What an optimal T2′ certificate looks like

Example 1: the molecule C₂H₅NO (SMILES NC=CO), in 6-31G

The molecule C₂H₅NO (SMILES NC=CO, with its heavy atoms numbered from the left). Its nuclei are fixed at these points, in Å:
N −0.097 0.064 −1.828
C2 0.002 −0.386 −0.507
C3 0.022 0.404 0.56
O 0.002 −0.022 1.862
H5 0.461 −0.47 −2.479
H6 0.082 1.055 −1.916
H7 −0.021 −1.464 −0.402
H8 0.038 1.481 0.496
H9 −0.039 −0.985 1.878
We keep 24 electrons in 42 localized RHF/6-31G orbitals, and freeze 8 core electrons. Filled in Hartree–Fock: 1 = sp(N), 2 = σ(N–C2), 3 = σ(N–H5), 4 = σ(N–H6), 5 = σ(C2–C3), 6 = π(C2–C3), 7 = σ(C2–H7), 8 = σ(C3–O), 9 = σ(C3–H8), 10 = sp(O), 11 = p(O), 12 = σ(O–H9). Empty: 13 = σ*(N–C2), 14 = σ*(N–H5), 15 = σ*(N–H6), 16 = σ*(C2–C3), 17 = π*(C2–C3), 18 = σ*(C2–H7), 19 = σ*(C3–O), 20 = σ*(C3–H8), 21 = σ*(O–H9). Outer (empty, and beyond the valence shells): 22–25 = s, px, py, pz on N; 26–29 = s, px, py, pz on C2; 30–33 = s, px, py, pz on C3; 34–37 = s, px, py, pz on O; 38 = s on H5; 39 = s on H6; 40 = s on H7; 41 = s on H8; 42 = s on H9.

H is the Hamiltonian in these orbitals, defined by its integrals rounded to doubles, and E₀ is its lowest singlet energy, in this finite basis and not the continuum. Energies are in millihartree, measured from the Hartree–Fock energy, rounded to −207.82157 hartree. Hartree–Fock means the solution that our iterations reach, which need not be the lowest. Bounds are proved, rounding errors included, and other numbers are only computed. The bounds are rounded outwards, and the windows between them come from the printed numbers. A solve can stop short of its optimum, usually by under 0.1 millihartree, so two solves of the same program can differ slightly.

A lower bound L comes from a semidefinite program that writes H − L as a sum of squares, plus terms that vanish at this electron number and spin. The P, Q and G conditions supply the squares O†O in which O is a sum of terms a_p a_q (P), of terms a†_p a†_q (Q), or of terms a†_p a_q and a constant (G). The T2′ condition supplies (C + u)†(C + u) + (C + v)(C + v)†, whose three-body parts cancel. Here C is a sum of cubic terms a†_p a_q a_r, and u and v are sums of single annihilators. We use the doublet part of T2′, in which C has spin ½ and is a sum of terms E_pq a_r, where E_pq = a†_p↑ a_q↑ + a†_p↓ a_q↓. The dual program minimizes the energy over one- and two-electron density matrices that give the vanishing terms a zero mean and no allowed square a negative one. No real state need have these relaxed density matrices. A square's mean is a quadratic form in its coefficients, so each condition says that this form's matrix has no negative eigenvalue. To write it, we normal-order the terms with respect to Hartree–Fock, and count distinct products of spin-orbital operators as orthonormal.

An upper bound comes from a trial state, for which we try two or more choices of orbitals and starting point, suggested by a rough solve with T2′, and keep the most promising. Apart from the bound, we compute the state's second-order perturbation correction, from a random sample of its terms if there are too many to sum. After the rough solve, each solve starts near the trial state's density matrices or from an earlier solution, so a relaxed value that hardly affects the lower bound can stay too close to the trial state's.

A selected-CI trial state of about 1 million determinants in localized orbitals gives E₀ ≤ −432.7, and second-order perturbation theory would lower its energy by 12.7. P, Q and G give E₀ ≥ −588.8, so the window between the bounds is 156.1 wide. Adding T2′ gives E₀ ≥ −452.3, a window of 19.6.

Where the energy is. The pair energy of two occupied orbitals is the mean of the terms of H that move an electron from each into the empty orbitals.
pair (a selection) | in the trial state | relaxed, with P, Q and G | relaxed, with T2′ too
2,2: σ(N–C2), σ(N–C2) | −14.6 | −21.0 | −15.2
3,3: σ(N–H5), σ(N–H5) | −18.4 | −24.6 | −19.1
5,6: σ(C2–C3), π(C2–C3) | −19.4 | −25.6 | −20.4
6,6: π(C2–C3), π(C2–C3) | −24.5 | −28.9 | −25.1
7,7: σ(C2–H7), σ(C2–H7) | −18.4 | −25.3 | −19.1
8,8: σ(C3–O), σ(C3–O) | −16.6 | −22.1 | −17.2
8,11: σ(C3–O), p(O) | −15.3 | −19.4 | −16.3
9,9: σ(C3–H8), σ(C3–H8) | −18.3 | −25.1 | −19.1
12,12: σ(O–H9), σ(O–H9) | −19.6 | −24.7 | −20.2

Where the slack is. The certificate isn't unique, since a conserved quantity such as N̂ times an annihilator can be moved between C and u and v. We move all of those out of C, which makes its coefficients traceless. A block's weight is the sum of its squared coefficients, its rank counts its orthogonal squares that weigh over 1 millihartree, and its slack is the mean of its squares in the trial state. The slacks add up to the window, apart from rounding. A spin multiplet of squares counts once in the rank, and in full in the weight. With T2′, the ranks can depend on how many squares our solver starts with, and need not be what the optimum requires. With P, Q and G alone:
block | rank | weight | slack
singlet P | 427 | 22000 | 13.27
triplet P | 324 | 42000 | 12.31
singlet Q | 38 | 3400 | 9.89
triplet Q | 9 | 980 | 2.58
singlet G | 365 | 55000 | 91.65
triplet G | 212 | 24000 | 26.35
With T2′:
block | rank | weight | slack
singlet P | 143 | 9800 | 0.26
triplet P | 117 | 7500 | 0.02
singlet Q | 5 | 480 | 0.11
triplet Q | 0 | under 1 | 0.00
singlet G | 24 | 3900 | 2.63
triplet G | 15 | 420 | 0.01
T2′ | 45 | 65000 | 16.49

Dressed annihilators. The Hartree–Fock state is annihilated by a_s if s is empty and by a†_s if s is filled. So call a_s the leading term of s, in u if s is empty and in v if it is filled. Let Z be the Gram matrix of the T2′ squares' coefficients, shared equally between the two spins, and let W be its block on the leading terms. Column s of Z W⁻¹ defines a square τ_s with the coefficient 1 on the leading term of s and 0 on the other leading terms. With no repulsion, W could be f − μ on the empty orbitals and μ − f on the filled ones, for the Fock matrix f and a Fermi level μ. The table compares them, for the valence orbitals and one outer orbital of each type. It then gives, in thousandths, the trial state's mean of the leading term's square alone (n_s or 1 − n_s, for one spin), its mean of τ_s, and the mean of τ_s at the relaxed density matrices of P, Q and G, where a negative value is a violation. We start the solver with each W_ss near |f_ss − μ|. We stop it once the bound has settled, so a W_ss that hardly affects the bound can still be well off its optimal value.
orbital (a selection) | f_ss | W_ss | leading term alone | τ_s | τ_s, relaxed
1 sp(N) | −457 | 214 | 13.4 | 1.29 | 0.4
2 σ(N–C2) | −883 | 607 | 13.7 | 0.83 | −11.5
3 σ(N–H5) | −817 | 576 | 12.8 | 0.60 | −7.4
4 σ(N–H6) | −816 | 572 | 12.9 | 0.59 | −7.5
5 σ(C2–C3) | −895 | 604 | 11.3 | 0.79 | −11.0
6 π(C2–C3) | −400 | 200 | 40.3 | 1.46 | −1.1
7 σ(C2–H7) | −703 | 468 | 13.4 | 0.81 | −10.3
8 σ(C3–O) | −984 | 696 | 14.4 | 0.72 | −8.8
9 σ(C3–H8) | −702 | 467 | 13.3 | 0.77 | −9.8
10 sp(O) | −739 | 452 | 9.0 | 0.69 | −5.5
11 p(O) | −519 | 252 | 12.5 | 0.90 | 0.3
12 σ(O–H9) | −971 | 700 | 13.0 | 0.49 | −5.8
13 σ*(N–C2) | 682 | 448 | 12.6 | 0.74 | −8.6
14 σ*(N–H5) | 598 | 399 | 10.8 | 0.47 | −2.4
15 σ*(N–H6) | 603 | 401 | 11.0 | 0.47 | −2.5
16 σ*(C2–C3) | 902 | 666 | 9.8 | 0.54 | −6.6
17 π*(C2–C3) | 281 | 123 | 43.4 | 1.94 | −20.4
18 σ*(C2–H7) | 651 | 450 | 10.2 | 0.48 | −3.0
19 σ*(C3–O) | 612 | 375 | 14.4 | 0.82 | −8.1
20 σ*(C3–H8) | 659 | 458 | 10.2 | 0.46 | −3.3
21 σ*(O–H9) | 548 | 341 | 12.0 | 0.51 | −1.1
22 outer s(N) | 1591 | 1365 | 1.5 | 0.13 | −0.4
23 outer px(N) | 1013 | 812 | 6.3 | 0.27 | −1.0
26 outer s(C2) | 1088 | 909 | 1.3 | 0.17 | −0.8
27 outer px(C2) | 815 | 630 | 2.6 | 0.24 | −1.0
34 outer s(O) | 1896 | 1637 | 2.6 | 0.14 | −0.6
35 outer px(O) | 1228 | 1000 | 7.3 | 0.24 | −1.3
38 outer s(H5) | 900 | 714 | 0.9 | 0.11 | 0.0

Off the diagonal:
orbitals (a selection) | f_st | W_st
8,12 (occupied) | −234 | 202
10,12 (occupied) | −230 | 208
8,10 (occupied) | −224 | 194
2,4 (occupied) | −163 | 140
20,41 (empty) | 407 | 343
18,40 (empty) | 405 | 342
15,39 (empty) | 401 | 340
21,42 (empty) | 386 | 325

Double excitations. If the state has the amplitude t on the excitation i↑ j↓ → a↑ b↓, then to first order τ_a needs the term −t E_bj a_i and τ_i the term t E_jb a_a, in order to vanish on it. First-order perturbation theory with the diagonal of f gives t = −(ai|bj)/Δ, where Δ = f_aa + f_bb − f_ii − f_jj. The trial state's counterpart is ⟨a†_a↑ a†_b↓ a_j↓ a_i↑⟩.
i,j → a,b (a selection) | (ai|bj) | Δ | first-order t | trial state | coefficient in τ_a | in τ_i
1,1 → 23,23: sp(N), sp(N) → outer px(N), outer px(N) | 103 | 2940 | −0.035 | −0.040 | 0.041 | −0.020
1,6 → 17,17: sp(N), π(C2–C3) → π*(C2–C3), π*(C2–C3) | 10 | 1419 | −0.007 | −0.026 | 0.032 | −0.031
2,2 → 13,13: σ(N–C2), σ(N–C2) → σ*(N–C2), σ*(N–C2) | 170 | 3130 | −0.054 | −0.068 | 0.065 | −0.065
4,4 → 15,15: σ(N–H6), σ(N–H6) → σ*(N–H6), σ*(N–H6) | 172 | 2838 | −0.061 | −0.078 | 0.071 | −0.068
5,5 → 16,16: σ(C2–C3), σ(C2–C3) → σ*(C2–C3), σ*(C2–C3) | 145 | 3594 | −0.040 | −0.048 | 0.049 | −0.044
5,6 → 16,17: σ(C2–C3), π(C2–C3) → σ*(C2–C3), π*(C2–C3) | 107 | 2478 | −0.043 | −0.045 | 0.051 | −0.045
6,6 → 17,17: π(C2–C3), π(C2–C3) → π*(C2–C3), π*(C2–C3) | 135 | 1362 | −0.099 | −0.149 | 0.155 | −0.161
6,11 → 17,17: π(C2–C3), p(O) → π*(C2–C3), π*(C2–C3) | −10 | 1481 | 0.007 | 0.026 | −0.034 | 0.022
7,7 → 18,18: σ(C2–H7), σ(C2–H7) → σ*(C2–H7), σ*(C2–H7) | 159 | 2708 | −0.059 | −0.079 | 0.073 | −0.066
8,8 → 19,19: σ(C3–O), σ(C3–O) → σ*(C3–O), σ*(C3–O) | 183 | 3192 | −0.057 | −0.071 | 0.065 | −0.071
9,9 → 20,20: σ(C3–H8), σ(C3–H8) → σ*(C3–H8), σ*(C3–H8) | 159 | 2722 | −0.058 | −0.079 | 0.072 | −0.066
11,11 → 35,35: p(O), p(O) → outer px(O), outer px(O) | 146 | 3494 | −0.042 | −0.045 | 0.046 | −0.025
12,11 → 21,35: σ(O–H9), p(O) → σ*(O–H9), outer px(O) | −95 | 3266 | 0.029 | 0.027 | −0.026 | 0.025
12,12 → 21,21: σ(O–H9), σ(O–H9) → σ*(O–H9), σ*(O–H9) | 184 | 3038 | −0.061 | −0.077 | 0.068 | −0.070

Other terms. These are the largest coefficients of E_pq a_r in some of the τ_s. Before each we give the integral (sr|pq), to which its product with a†_s contributes.

τ_1, led by sp(N):
p,q,r | (sr|pq) | coefficient
23,23,1: outer px(N), outer px(N), sp(N) | 536 | −0.24
24,24,1: outer py(N), outer py(N), sp(N) | 465 | −0.21
25,25,1: outer pz(N), outer pz(N), sp(N) | 463 | −0.20
22,22,1: outer s(N), outer s(N), sp(N) | 475 | −0.19
1,1,1: sp(N), sp(N), sp(N) | 682 | −0.18
14,14,1: σ*(N–H5), σ*(N–H5), sp(N) | 496 | −0.18
3,3,1: σ(N–H5), σ(N–H5), sp(N) | 529 | −0.18
4,4,1: σ(N–H6), σ(N–H6), sp(N) | 528 | −0.18

τ_2, led by σ(N–C2):
p,q,r | (sr|pq) | coefficient
1,1,13: sp(N), sp(N), σ*(N–C2) | 130 | −0.09
14,14,13: σ*(N–H5), σ*(N–H5), σ*(N–C2) | 115 | −0.09
15,15,13: σ*(N–H6), σ*(N–H6), σ*(N–C2) | 115 | −0.09
23,23,13: outer px(N), outer px(N), σ*(N–C2) | 106 | −0.09
13,13,2: σ*(N–C2), σ*(N–C2), σ(N–C2) | 692 | −0.08
25,25,13: outer pz(N), outer pz(N), σ*(N–C2) | 91 | −0.08
2,2,2: σ(N–C2), σ(N–C2), σ(N–C2) | 756 | −0.08
3,3,13: σ(N–H5), σ(N–H5), σ*(N–C2) | 119 | −0.08

How the squares rebuild H. The term a†_s↑ a†_p↓ a_q↓ a_r↑ has the coefficient (sr|pq) in H. The T2′ squares supply it through products of a cubic term with a single operator from u or v, which can carry any of the four indices, and through products of two cubic terms. Up to rounding, the parts in each row add up to the integral.
integral (a selection) | value | single s | single r | single p | single q | two cubic terms | P | Q and G
(5,6|5,6) | 66 | 21 | 6 | 21 | 6 | 6 | 0 | 7
(8,19|8,19) | 183 | 46 | 27 | 46 | 27 | 5 | 1 | 31
(8,19|37,19) | 75 | 38 | −1 | 19 | −8 | 5 | −1 | 22
(10,11|10,11) | 90 | 12 | 6 | 12 | 6 | 0 | 0 | 54
(10,11|34,35) | 66 | 21 | 15 | 9 | 15 | 6 | 0 | 0
(12,21|12,21) | 184 | 45 | 30 | 45 | 30 | −4 | 9 | 29
(12,21|36,21) | 79 | 18 | 3 | 21 | 5 | 7 | 3 | 24
(15,39|15,39) | 90 | −3 | −8 | −3 | −8 | −7 | 118 | 1
(21,42|21,42) | 97 | −3 | 5 | −3 | 5 | −9 | 100 | 2

Example 2: carbamic acid with its C–O4–H7 angle at 105°, in 6-31G

The definitions and methods carry over from above, with every symbol now referring to this example.

Carbamic acid (CH₃NO₂, SMILES NC(=O)O, with its heavy atoms numbered from the left), with its C–O4–H7 angle set to 105°. Its nuclei are fixed at these points, in Å:
N 0.326 −1.241 0
C −0.124 0.029 0
O3 −1.28 0.36 0
O4 0.904 0.909 0
H5 1.312 −1.429 0
H6 −0.335 −1.996 0
H7 0.486 1.781 0
We keep 24 electrons in 38 localized RHF/6-31G orbitals, and freeze 8 core electrons. Filled in Hartree–Fock: 1 = pz(N), 2 = σ(N–C), 3 = σ(N–H5), 4 = σ(N–H6), 5 = σ(C–O3), 6 = πz(C–O3), 7 = σ(C–O4), 8 = sp(O3), 9 = p(O3), 10 = sp(O4), 11 = pz(O4), 12 = σ(O4–H7). Empty: 13 = σ*(N–C), 14 = σ*(N–H5), 15 = σ*(N–H6), 16 = σ*(C–O3), 17 = πz*(C–O3), 18 = σ*(C–O4), 19 = σ*(O4–H7). Outer (empty, and beyond the valence shells): 20–23 = s, px, py, pz on N; 24–27 = s, px, py, pz on C; 28–31 = s, px, py, pz on O3; 32–35 = s, px, py, pz on O4; 36 = s on H5; 37 = s on H6; 38 = s on H7.

Energies are in millihartree, measured from the Hartree–Fock energy, rounded to −243.70530 hartree.

A selected-CI trial state of about 1 million determinants in localized orbitals gives E₀ ≤ −445.0, and second-order perturbation theory would lower its energy by 14.0. P, Q and G give E₀ ≥ −592.7, so the window between the bounds is 147.7 wide. Adding T2′ gives E₀ ≥ −463.7, a window of 18.7.

Where the energy is.
pair (a selection) | in the trial state | relaxed, with P, Q and G | relaxed, with T2′ too
1,2: pz(N), σ(N–C) | −15.5 | −21.2 | −16.5
2,2: σ(N–C), σ(N–C) | −13.2 | −20.0 | −13.8
3,3: σ(N–H5), σ(N–H5) | −17.8 | −24.0 | −18.5
4,4: σ(N–H6), σ(N–H6) | −17.8 | −24.0 | −18.5
5,6: σ(C–O3), πz(C–O3) | −21.9 | −26.5 | −22.7
6,6: πz(C–O3), πz(C–O3) | −19.2 | −23.5 | −19.6
6,9: πz(C–O3), p(O3) | −20.6 | −25.6 | −21.9
7,7: σ(C–O4), σ(C–O4) | −15.7 | −21.6 | −16.2
7,11: σ(C–O4), pz(O4) | −16.8 | −21.5 | −17.8
12,12: σ(O4–H7), σ(O4–H7) | −19.0 | −24.3 | −19.6

Where the slack is. With P, Q and G alone:
block | rank | weight | slack
singlet P | 322 | 18000 | 11.29
triplet P | 233 | 38000 | 12.76
singlet Q | 41 | 3900 | 9.80
triplet Q | 14 | 1300 | 3.27
singlet G | 323 | 55000 | 86.89
triplet G | 191 | 22000 | 23.60
With T2′:
block | rank | weight | slack
singlet P | 124 | 8100 | 0.18
triplet P | 91 | 6200 | 0.02
singlet Q | 7 | 630 | 0.13
triplet Q | 0 | under 1 | 0.00
singlet G | 21 | 4100 | 2.90
triplet G | 17 | 390 | 0.00
T2′ | 41 | 63000 | 15.36

Dressed annihilators.
orbital (a selection) | f_ss | W_ss | leading term alone | τ_s | τ_s, relaxed
1 pz(N) | −489 | 230 | 15.2 | 1.12 | −8.3
2 σ(N–C) | −1010 | 692 | 11.9 | 0.68 | −10.3
3 σ(N–H5) | −872 | 602 | 12.0 | 0.51 | −7.3
4 σ(N–H6) | −869 | 601 | 12.0 | 0.51 | −7.3
5 σ(C–O3) | −1247 | 889 | 10.7 | 0.49 | −5.7
6 πz(C–O3) | −533 | 279 | 26.0 | 1.12 | −8.8
7 σ(C–O4) | −1071 | 744 | 13.5 | 0.67 | −8.2
8 sp(O3) | −824 | 496 | 8.3 | 0.59 | −5.3
9 p(O3) | −505 | 219 | 13.7 | 1.14 | −1.7
10 sp(O4) | −786 | 471 | 8.9 | 0.62 | −5.3
11 pz(O4) | −578 | 287 | 12.6 | 0.80 | −4.7
12 σ(O4–H7) | −1016 | 719 | 12.6 | 0.46 | −5.7
13 σ*(N–C) | 720 | 499 | 12.5 | 0.65 | −9.4
14 σ*(N–H5) | 579 | 394 | 10.1 | 0.44 | −2.4
15 σ*(N–H6) | 580 | 395 | 10.0 | 0.41 | −2.2
16 σ*(C–O3) | 847 | 610 | 11.6 | 0.56 | −7.4
17 πz*(C–O3) | 258 | 101 | 32.7 | 1.75 | −24.0
18 σ*(C–O4) | 595 | 382 | 16.3 | 0.85 | −11.5
19 σ*(O4–H7) | 507 | 326 | 11.8 | 0.52 | −2.3
20 outer s(N) | 1523 | 1322 | 1.1 | 0.11 | −0.5
21 outer px(N) | 1327 | 1129 | 1.3 | 0.14 | −0.5
24 outer s(C) | 782 | 631 | 1.3 | 0.22 | −0.6
25 outer px(C) | 883 | 734 | 1.7 | 0.25 | −1.0
28 outer s(O3) | 2042 | 1779 | 3.3 | 0.14 | −0.7
29 outer px(O3) | 1272 | 1046 | 3.4 | 0.19 | −0.7
36 outer s(H5) | 876 | 708 | 0.8 | 0.11 | −0.1

Off the diagonal:
orbitals (a selection) | f_st | W_st
5,8 (occupied) | −305 | 265
7,12 (occupied) | −245 | 211
10,12 (occupied) | −219 | 198
7,10 (occupied) | −218 | 189
15,37 (empty) | 401 | 335
14,36 (empty) | 399 | 333
19,38 (empty) | 378 | 313
25,28 (empty) | 273 | 271

Double excitations.
i,j → a,b (a selection) | (ai|bj) | Δ | first-order t | trial state | coefficient in τ_a | in τ_i
1,1 → 17,17: pz(N), pz(N) → πz*(C–O3), πz*(C–O3) | 60 | 1494 | −0.040 | −0.042 | 0.047 | −0.054
1,1 → 17,23: pz(N), pz(N) → πz*(C–O3), outer pz(N) | 45 | 2185 | −0.021 | −0.022 | 0.021 | −0.017
2,1 → 13,17: σ(N–C), pz(N) → σ*(N–C), πz*(C–O3) | −76 | 2477 | 0.031 | 0.034 | −0.033 | 0.035
2,2 → 13,13: σ(N–C), σ(N–C) → σ*(N–C), σ*(N–C) | 167 | 3460 | −0.048 | −0.058 | 0.056 | −0.058
3,1 → 14,23: σ(N–H5), pz(N) → σ*(N–H5), outer pz(N) | −77 | 2889 | 0.027 | 0.026 | −0.026 | 0.022
3,3 → 14,14: σ(N–H5), σ(N–H5) → σ*(N–H5), σ*(N–H5) | 168 | 2902 | −0.058 | −0.074 | 0.065 | −0.064
5,5 → 16,16: σ(C–O3), σ(C–O3) → σ*(C–O3), σ*(C–O3) | 178 | 4188 | −0.043 | −0.049 | 0.044 | −0.051
5,6 → 16,17: σ(C–O3), πz(C–O3) → σ*(C–O3), πz*(C–O3) | 116 | 2885 | −0.040 | −0.042 | 0.038 | −0.045
6,6 → 17,17: πz(C–O3), πz(C–O3) → πz*(C–O3), πz*(C–O3) | 127 | 1582 | −0.080 | −0.094 | 0.091 | −0.109
6,6 → 31,31: πz(C–O3), πz(C–O3) → outer pz(O3), outer pz(O3) | 104 | 3652 | −0.028 | −0.027 | 0.031 | −0.018
6,9 → 17,18: πz(C–O3), p(O3) → πz*(C–O3), σ*(C–O4) | 49 | 1891 | −0.026 | −0.025 | 0.028 | −0.032
7,7 → 18,18: σ(C–O4), σ(C–O4) → σ*(C–O4), σ*(C–O4) | 179 | 3332 | −0.054 | −0.065 | 0.060 | −0.068
7,11 → 18,35: σ(C–O4), pz(O4) → σ*(C–O4), outer pz(O4) | 86 | 3444 | −0.025 | −0.023 | 0.023 | −0.024
8,8 → 28,28: sp(O3), sp(O3) → outer s(O3), outer s(O3) | 99 | 5732 | −0.017 | −0.021 | 0.021 | −0.017
8,8 → 29,29: sp(O3), sp(O3) → outer px(O3), outer px(O3) | 68 | 4192 | −0.016 | −0.021 | 0.022 | −0.017
9,6 → 30,31: p(O3), πz(C–O3) → outer py(O3), outer pz(O3) | 87 | 3673 | −0.024 | −0.022 | 0.025 | −0.015
9,9 → 30,30: p(O3), p(O3) → outer py(O3), outer py(O3) | 125 | 3694 | −0.034 | −0.037 | 0.039 | −0.024
10,10 → 33,33: sp(O4), sp(O4) → outer px(O4), outer px(O4) | 95 | 4210 | −0.023 | −0.029 | 0.030 | −0.023
10,11 → 33,35: sp(O4), pz(O4) → outer px(O4), outer pz(O4) | 79 | 3883 | −0.020 | −0.022 | 0.024 | −0.017
11,7 → 17,18: pz(O4), σ(C–O4) → πz*(C–O3), σ*(C–O4) | 67 | 2502 | −0.027 | −0.029 | 0.032 | −0.034
11,11 → 17,17: pz(O4), pz(O4) → πz*(C–O3), πz*(C–O3) | 43 | 1672 | −0.026 | −0.025 | 0.029 | −0.032
11,11 → 35,35: pz(O4), pz(O4) → outer pz(O4), outer pz(O4) | 140 | 3556 | −0.039 | −0.042 | 0.045 | −0.024
12,11 → 19,35: σ(O4–H7), pz(O4) → σ*(O4–H7), outer pz(O4) | −91 | 3301 | 0.028 | 0.026 | −0.025 | 0.024
12,12 → 19,19: σ(O4–H7), σ(O4–H7) → σ*(O4–H7), σ*(O4–H7) | 180 | 3046 | −0.059 | −0.074 | 0.065 | −0.068

Other terms.

τ_1, led by pz(N):
p,q,r | (sr|pq) | coefficient
23,23,1: outer pz(N), outer pz(N), pz(N) | 534 | −0.21
20,20,1: outer s(N), outer s(N), pz(N) | 466 | −0.18
4,4,1: σ(N–H6), σ(N–H6), pz(N) | 540 | −0.18
3,3,1: σ(N–H5), σ(N–H5), pz(N) | 540 | −0.17
15,15,1: σ*(N–H6), σ*(N–H6), pz(N) | 487 | −0.17
14,14,1: σ*(N–H5), σ*(N–H5), pz(N) | 487 | −0.17
3,3,17: σ(N–H5), σ(N–H5), πz*(C–O3) | −99 | 0.17
4,4,17: σ(N–H6), σ(N–H6), πz*(C–O3) | −98 | 0.16

τ_9, led by p(O3):
p,q,r | (sr|pq) | coefficient
30,30,9: outer py(O3), outer py(O3), p(O3) | 615 | −0.19
9,9,9: p(O3), p(O3), p(O3) | 726 | −0.15
8,8,9: sp(O3), sp(O3), p(O3) | 699 | −0.14
29,29,9: outer px(O3), outer px(O3), p(O3) | 529 | −0.13
28,28,9: outer s(O3), outer s(O3), p(O3) | 586 | −0.13
8,9,8: sp(O3), p(O3), sp(O3) | 104 | −0.10
31,31,9: outer pz(O3), outer pz(O3), p(O3) | 564 | −0.09
8,8,18: sp(O3), sp(O3), σ*(C–O4) | −99 | 0.08

τ_12, led by σ(O4–H7):
p,q,r | (sr|pq) | coefficient
38,38,12: outer s(H7), outer s(H7), σ(O4–H7) | 518 | −0.11
38,38,19: outer s(H7), outer s(H7), σ*(O4–H7) | −89 | 0.11
19,19,12: σ*(O4–H7), σ*(O4–H7), σ(O4–H7) | 705 | −0.11
38,19,38: outer s(H7), σ*(O4–H7), outer s(H7) | −68 | 0.09
12,12,12: σ(O4–H7), σ(O4–H7), σ(O4–H7) | 845 | −0.08
12,19,19: σ(O4–H7), σ*(O4–H7), σ*(O4–H7) | 180 | −0.07
19,19,19: σ*(O4–H7), σ*(O4–H7), σ*(O4–H7) | 9 | 0.06
19,38,12: σ*(O4–H7), outer s(H7), σ(O4–H7) | 160 | −0.06

How the squares rebuild H.
integral (a selection) | value | single s | single r | single p | single q | two cubic terms | P | Q and G
(4,37|15,37) | −69 | −18 | −18 | 2 | −23 | 3 | −15 | 0
(6,8|28,31) | 66 | 20 | 11 | 30 | −1 | 6 | 0 | 0
(7,18|7,18) | 179 | 47 | 25 | 47 | 25 | 5 | 1 | 28
(8,9|8,9) | 104 | 24 | 10 | 24 | 10 | −1 | 0 | 37
(10,11|10,11) | 86 | 12 | 6 | 12 | 6 | 0 | 0 | 49
(10,11|32,35) | 64 | 21 | 16 | 8 | 13 | 6 | 0 | 0
(12,19|12,19) | 180 | 45 | 28 | 45 | 28 | −4 | 10 | 28
(12,19|34,19) | −72 | −18 | −4 | −17 | −3 | −6 | −3 | −22
(19,38|19,38) | 101 | −3 | 8 | −3 | 8 | −7 | 95 | 2
(24,27|24,27) | 117 | 4 | −7 | 4 | −7 | 15 | 107 | 1

Example 3: oxirene with its C1–O bond stretched to 1.70 Å, in 6-31G

The definitions and methods carry over from above, with every symbol now referring to this example.

Oxirene (C₂H₂O, SMILES C1=CO1, with its heavy atoms numbered from the left), with its C1–O bond stretched from 1.46 to 1.70 Å. Its nuclei are fixed at these points, in Å:
C1 0.023 0.168 0.9
C2 −0.009 −0.672 −0.07
O −0.012 0.469 −0.773
H4 0.047 0.969 1.579
H5 −0.028 −1.694 −0.374
We keep 16 electrons in 28 localized RHF/6-31G orbitals, and freeze 6 core electrons. Filled in Hartree–Fock: 1 = σ(C1–C2), 2 = π(C1–C2), 3 = p(C1) + p(O), 4 = σ(C1–H4), 5 = σ(C2–O), 6 = σ(C2–H5), 7 = s(O), 8 = p(O). Empty: 9 = σ*(C1–C2), 10 = π*(C1–C2), 11 = σ*(C1–O), 12 = σ*(C1–H4), 13 = σ*(C2–O), 14 = σ*(C2–H5). Outer (empty, and beyond the valence shells): 15–18 = s, px, py, pz on C1; 19–22 = s, px, py, pz on C2; 23–26 = s, px, py, pz on O; 27 = s on H4; 28 = s on H5.

Energies are in millihartree, measured from the Hartree–Fock energy, rounded to −151.49866 hartree.

A selected-CI trial state of about 2 million determinants in localized orbitals gives E₀ ≤ −341.0, and second-order perturbation theory would lower its energy by 3.0. P, Q and G give E₀ ≥ −444.6, so the window between the bounds is 103.6 wide. Adding T2′ gives E₀ ≥ −348.3, a window of 7.3.

Where the energy is.
pair (a selection) | in the trial state | relaxed, with P, Q and G | relaxed, with T2′ too
1,2: σ(C1–C2), π(C1–C2) | −21.1 | −27.0 | −21.6
2,2: π(C1–C2), π(C1–C2) | −26.1 | −30.5 | −26.5
3,3: [p(C1) + p(O)], [p(C1) + p(O)] | −21.6 | −26.3 | −22.0
3,5: [p(C1) + p(O)], σ(C2–O) | −25.3 | −28.6 | −25.7
4,4: σ(C1–H4), σ(C1–H4) | −17.8 | −24.8 | −18.2
6,6: σ(C2–H5), σ(C2–H5) | −18.2 | −25.3 | −18.6

Where the slack is. With P, Q and G alone:
block | rank | weight | slack
singlet P | 201 | 16000 | 8.69
triplet P | 154 | 28000 | 8.65
singlet Q | 23 | 2100 | 7.34
triplet Q | 5 | 630 | 2.26
singlet G | 171 | 33000 | 57.23
triplet G | 99 | 15000 | 19.31
With T2′:
block | rank | weight | slack
singlet P | 88 | 6900 | 0.10
triplet P | 67 | 5200 | 0.02
singlet Q | 5 | 500 | 0.09
triplet Q | 0 | under 1 | 0.00
singlet G | 18 | 3000 | 1.10
triplet G | 8 | 140 | 0.00
T2′ | 31 | 40000 | 5.88

Dressed annihilators.
orbital (a selection) | f_ss | W_ss | leading term alone | τ_s | τ_s, relaxed
1 σ(C1–C2) | −935 | 574 | 15.9 | 0.47 | −12.1
2 π(C1–C2) | −440 | 168 | 51.1 | 1.38 | −5.3
3 p(C1) + p(O) | −507 | 216 | 44.0 | 1.18 | −14.6
4 σ(C1–H4) | −787 | 476 | 14.6 | 0.40 | −10.3
5 σ(C2–O) | −1037 | 677 | 22.9 | 0.50 | −11.0
6 σ(C2–H5) | −780 | 468 | 14.0 | 0.39 | −9.6
7 s(O) | −918 | 536 | 10.4 | 0.43 | −7.6
8 p(O) | −490 | 143 | 16.4 | 1.31 | 7.4
9 σ*(C1–C2) | 862 | 680 | 13.7 | 0.34 | −6.9
10 π*(C1–C2) | 208 | 106 | 52.5 | 1.49 | −17.6
11 σ*(C1–O) | 267 | 119 | 47.3 | 1.59 | −8.5
12 σ*(C1–H4) | 645 | 489 | 10.8 | 0.26 | −2.7
13 σ*(C2–O) | 612 | 417 | 17.5 | 0.45 | −8.9
14 σ*(C2–H5) | 626 | 487 | 11.4 | 0.25 | −3.8
15 outer s(C1) | 991 | 851 | 1.8 | 0.09 | −0.9
16 outer px(C1) | 758 | 618 | 3.1 | 0.11 | −1.1
23 outer s(O) | 1763 | 1547 | 4.0 | 0.08 | −1.2
24 outer px(O) | 1247 | 1048 | 7.8 | 0.13 | −1.9
27 outer s(H4) | 756 | 615 | 1.2 | 0.06 | 0.0

Off the diagonal:
orbitals (a selection) | f_st | W_st
5,7 (occupied) | −342 | 287
1,5 (occupied) | −243 | 208
2,8 (occupied) | −117 | 102
1,4 (occupied) | −76 | 72
12,27 (empty) | 392 | 322
14,28 (empty) | 390 | 318
9,12 (empty) | −264 | −227
15,19 (empty) | −187 | −174

Double excitations.
i,j → a,b (a selection) | (ai|bj) | Δ | first-order t | trial state | coefficient in τ_a | in τ_i
1,1 → 9,9: σ(C1–C2), σ(C1–C2) → σ*(C1–C2), σ*(C1–C2) | 148 | 3594 | −0.041 | −0.052 | 0.052 | −0.047
1,2 → 9,10: σ(C1–C2), π(C1–C2) → σ*(C1–C2), π*(C1–C2) | 108 | 2445 | −0.044 | −0.048 | 0.052 | −0.045
2,1 → 9,10: π(C1–C2), σ(C1–C2) → σ*(C1–C2), π*(C1–C2) | 26 | 2445 | −0.011 | −0.024 | 0.019 | −0.025
2,2 → 10,10: π(C1–C2), π(C1–C2) → π*(C1–C2), π*(C1–C2) | 138 | 1296 | −0.106 | −0.156 | 0.161 | −0.158
2,3 → 10,11: π(C1–C2), [p(C1) + p(O)] → π*(C1–C2), σ*(C1–O) | 46 | 1422 | −0.032 | −0.046 | 0.051 | −0.041
2,5 → 10,11: π(C1–C2), σ(C2–O) → π*(C1–C2), σ*(C1–O) | 44 | 1952 | −0.023 | −0.027 | 0.035 | −0.031
2,8 → 10,10: π(C1–C2), p(O) → π*(C1–C2), π*(C1–C2) | 1 | 1346 | −0.001 | 0.026 | −0.036 | 0.017
3,2 → 10,11: [p(C1) + p(O)], π(C1–C2) → π*(C1–C2), σ*(C1–O) | 6 | 1422 | −0.004 | −0.024 | 0.020 | −0.019
3,3 → 11,11: [p(C1) + p(O)], [p(C1) + p(O)] → σ*(C1–O), σ*(C1–O) | 115 | 1548 | −0.074 | −0.106 | 0.118 | −0.109
3,5 → 11,11: [p(C1) + p(O)], σ(C2–O) → σ*(C1–O), σ*(C1–O) | 62 | 2078 | −0.030 | −0.052 | 0.058 | −0.053
3,5 → 11,13: [p(C1) + p(O)], σ(C2–O) → σ*(C1–O), σ*(C2–O) | 65 | 2423 | −0.027 | −0.029 | 0.036 | −0.033
4,4 → 12,12: σ(C1–H4), σ(C1–H4) → σ*(C1–H4), σ*(C1–H4) | 157 | 2864 | −0.055 | −0.075 | 0.063 | −0.056
5,5 → 11,11: σ(C2–O), σ(C2–O) → σ*(C1–O), σ*(C1–O) | 60 | 2608 | −0.023 | −0.033 | 0.038 | −0.035
5,5 → 13,13: σ(C2–O), σ(C2–O) → σ*(C2–O), σ*(C2–O) | 158 | 3298 | −0.048 | −0.057 | 0.056 | −0.058
6,6 → 14,14: σ(C2–H5), σ(C2–H5) → σ*(C2–H5), σ*(C2–H5) | 158 | 2812 | −0.056 | −0.076 | 0.066 | −0.062
6,6 → 28,28: σ(C2–H5), σ(C2–H5) → outer s(H5), outer s(H5) | 68 | 3098 | −0.022 | −0.024 | 0.020 | −0.019
7,8 → 23,24: s(O), p(O) → outer s(O), outer px(O) | 98 | 4418 | −0.022 | −0.023 | 0.023 | −0.014
8,3 → 10,11: p(O), [p(C1) + p(O)] → π*(C1–C2), σ*(C1–O) | −39 | 1472 | 0.026 | 0.033 | −0.039 | 0.040
8,8 → 24,24: p(O), p(O) → outer px(O), outer px(O) | 146 | 3474 | −0.042 | −0.046 | 0.047 | −0.020

Other terms.

τ_2, led by π(C1–C2):
p,q,r | (sr|pq) | coefficient
16,16,10: outer px(C1), outer px(C1), π*(C1–C2) | 98 | −0.21
16,10,16: outer px(C1), π*(C1–C2), outer px(C1) | 50 | −0.20
4,4,10: σ(C1–H4), σ(C1–H4), π*(C1–C2) | 131 | −0.19
12,12,10: σ*(C1–H4), σ*(C1–H4), π*(C1–C2) | 121 | −0.18
14,14,10: σ*(C2–H5), σ*(C2–H5), π*(C1–C2) | −117 | 0.17
20,20,10: outer px(C2), outer px(C2), π*(C1–C2) | −96 | 0.17
6,6,10: σ(C2–H5), σ(C2–H5), π*(C1–C2) | −126 | 0.16
2,10,10: π(C1–C2), π*(C1–C2), π*(C1–C2) | 138 | −0.16

τ_8, led by p(O):
p,q,r | (sr|pq) | coefficient
24,24,8: outer px(O), outer px(O), p(O) | 636 | −0.24
7,7,8: s(O), s(O), p(O) | 729 | −0.20
7,8,7: s(O), p(O), s(O) | 126 | −0.19
25,25,8: outer py(O), outer py(O), p(O) | 553 | −0.17
8,8,8: p(O), p(O), p(O) | 761 | −0.16
23,23,8: outer s(O), outer s(O), p(O) | 579 | −0.16
26,26,8: outer pz(O), outer pz(O), p(O) | 567 | −0.14
23,24,7: outer s(O), outer px(O), s(O) | 87 | −0.14

τ_11, led by σ*(C1–O):
p,q,r | (sr|pq) | coefficient
7,7,3: s(O), s(O), [p(C1) + p(O)] | −177 | −0.24
7,3,7: s(O), [p(C1) + p(O)], s(O) | −55 | −0.18
8,8,3: p(O), p(O), [p(C1) + p(O)] | −146 | −0.17
23,23,3: outer s(O), outer s(O), [p(C1) + p(O)] | −102 | −0.15
24,24,3: outer px(O), outer px(O), [p(C1) + p(O)] | −116 | −0.15
4,4,3: σ(C1–H4), σ(C1–H4), [p(C1) + p(O)] | 101 | 0.14
7,7,7: s(O), s(O), s(O) | 23 | 0.13
26,26,3: outer pz(O), outer pz(O), [p(C1) + p(O)] | −124 | −0.13

τ_13, led by σ*(C2–O):
p,q,r | (sr|pq) | coefficient
7,7,7: s(O), s(O), s(O) | 64 | 0.14
7,7,5: s(O), s(O), σ(C2–O) | −157 | −0.08
8,8,5: p(O), p(O), σ(C2–O) | −152 | −0.08
25,25,7: outer py(O), outer py(O), s(O) | 28 | 0.06
23,25,7: outer s(O), outer py(O), s(O) | 44 | 0.06
6,6,5: σ(C2–H5), σ(C2–H5), σ(C2–O) | 92 | 0.06
13,5,5: σ*(C2–O), σ(C2–O), σ(C2–O) | 158 | 0.06
24,24,5: outer px(O), outer px(O), σ(C2–O) | −121 | −0.05

How the squares rebuild H.
integral (a selection) | value | single s | single r | single p | single q | two cubic terms | P | Q and G
(3,7|3,7) | 94 | 3 | 34 | 3 | 34 | −1 | 0 | 20
(4,12|4,12) | 157 | 28 | 35 | 28 | 35 | −3 | 19 | 17
(5,13|5,13) | 158 | 36 | 25 | 36 | 25 | 4 | 1 | 32
(6,28|14,28) | −69 | −15 | −16 | 1 | −19 | 1 | −20 | −1
(7,8|7,8) | 126 | 20 | 5 | 20 | 5 | 3 | 0 | 75
(7,8|23,24) | 87 | 32 | 11 | 8 | 25 | 11 | 0 | 0
(8,24|11,26) | −68 | −2 | −26 | 1 | −23 | −2 | 0 | −16
(12,27|12,27) | 87 | −6 | −13 | −6 | −13 | 0 | 125 | 1
(19,20|19,20) | 84 | 2 | −1 | 2 | −1 | 10 | 71 | 1